How much charge puts FH⁹⁺'s 1sσ level at −50?

An electron in ℝ³ has H = −½Δ − λ(9/r_A + 1/r_B) in atomic units, with A and B fixed 0.2 apart. 1sσ is the lowest level with axial angular momentum 0. We enclose the coupling λ at which its energy is −50.

Bounds are rounded outwards (lower ones down, upper ones up), and the denominator ⟨P·WP⟩ is rounded down. Gaps come from the printed bounds.

Put ξ = (r_A+r_B)/0.2, η = (r_B−r_A)/0.2 and ψ = e^(−ξ)P(ξ,η). Times 2r_Ar_B, the equation becomes LP = λWP, with W = 2ξ + 1.6η ≥ 0.4 and
LP = −(ξ²−1)(P_ξξ − 2P_ξ) − 2ξ(P_ξ − P) − (1−η²)(P_ηη − P) + 2ηP_η.
L is symmetric for the weight e^(−2ξ), under which ξ and η are independent, with ⟨ξ⟩ = 3/2, ⟨ξ²⟩ = 5/2, ⟨η²⟩ = 1/3, ⟨η⁴⟩ = 1/5, ⟨η⁶⟩ = 1/7, ⟨η⁸⟩ = 1/9 and ⟨η¹⁰⟩ = 1/11.

λ is the lowest eigenvalue of this problem, and Temple's bound needs a floor ρ under the second. The values of 1/λ are the eigenvalues of the attraction relative to −½Δ + 50. For one charge Z they are (1/10)Z times 1 (once), 1/2, 1/3, …, from hydrogen's levels at m = 0. By Weyl's inequality, the sum's second is at most A's second plus B's first. So 1/λ₂ ≤ (9/10)(1/2) + (1/10)(1), and ρ = 20/11 will do. Adding the two top ones already gives λ ≥ 1.

L acts as
L(1) = 1 + 2ξ − η²,
L(η) = 3η + 2ξη − η³,
L(η²) = −2 + 7η² + 2ξη² − η⁴,
L(η³) = −6η + 13η³ + 2ξη³ − η⁵,
so P = 7 + 6η + 3η² + η³ has LP = 1 + 14ξ + 12η + 12ξη + 14η² + 6ξη² + 7η³ + 2ξη³ − 3η⁴ − η⁵ and WP = 14ξ + 11.2η + 12ξη + 9.6η² + 6ξη² + 4.8η³ + 2ξη³ + 1.6η⁴.
Then ⟨P·LP⟩/⟨P·WP⟩ ≈ 316.4413/300.2000, the mean, is between 1.0541 and 1.05411, so λ ≤ 1.05411. The residual f = LP − 1.05WP is
1 − 0.7ξ + 0.24η − 0.6ξη + 3.92η² − 0.3ξη² + 1.96η³ − 0.1ξη³ − 4.68η⁴ − η⁵.
Averaged over η, f² is about 2.3496 − 2.6265ξ + 0.79343ξ², and its exact coefficients give ⟨f²⟩ ≤ 0.394. The variance is at most ⟨f²/W⟩/⟨P·WP⟩, and W ≥ 0.4 puts that under 0.394/(0.4×300.2000) ≤ 0.00329. Temple's bound, mean − variance/(ρ − mean), is λ ≥ 1.0541 − 0.00329/(20/11 − 1.05411) ≥ 1.0497.

Goerisch's device recovers what W ≥ 0.4 wastes: for any polynomial w, ⟨f²/W⟩ ≤ 2⟨fw⟩ − ⟨Ww²⟩ + ⟨(f−Ww)²⟩/0.4. From 0.985 at w = 0, the best w of degrees (0,1) in ξ and η gives 0.971 (λ ≥ 1.04986), (1,2) gives 0.515 (λ ≥ 1.05185), (1,4) gives 0.251 (λ ≥ 1.05300), (2,6) gives 0.180 (λ ≥ 1.05331) and (4,8) gives 0.162 (λ ≥ 1.05339).

At w = 0, dropping any term but the 7 from 7 + 6η + 3η² + η³ leaves only λ ≤ 1.20 without 6η, [0.58, 1.08] without 3η² and [1.009, 1.057] without η³.

Lehmann's method maximizes Temple's bound over all P of given degrees in ξ and η, still with ρ = 20/11. The small w has the same degrees as P, and the large w, which the gap refers to, one more in ξ and two more in η. Each row raises whichever degree turns out to help more.
degrees | λ ≥ (small w) | λ ≥ (large w) | λ ≤ | gap/λ | time
(0,0) | none | 0.819 | 1.223 | 38% | 2 ms
(0,1) | 0.869 | 1.024 | 1.073 | 4.6% | 3 ms
(0,2) | 1.0348 | 1.0498 | 1.0550 | 0.49% | 5 ms
(0,3) | 1.05084 | 1.05337 | 1.05407 | 0.066% | 6 ms
(1,3) | 1.05316 | 1.05368 | 1.05394 | 0.025% | 20 ms
(1,4) | 1.053693 | 1.053857 | 1.053914 | 0.0054% | 30 ms
(2,4) | 1.053864 | 1.053895 | 1.053908 | 0.0012% | 60 ms
(3,4) | 1.0538881 | 1.0539014 | 1.0539075 | 0.00058% | 0.2 s
(3,5) | 1.0539019 | 1.0539055 | 1.0539072 | 0.00016% | 0.1 s

By scaling, charges 9 and 1 at the distance 0.2λ have the energy (−50)/λ². By the virial theorem, distance times energy falls as they part, so FH⁹⁺ at 0.2 has 1sσ above (−50)/1.053905 ≥ −47.45.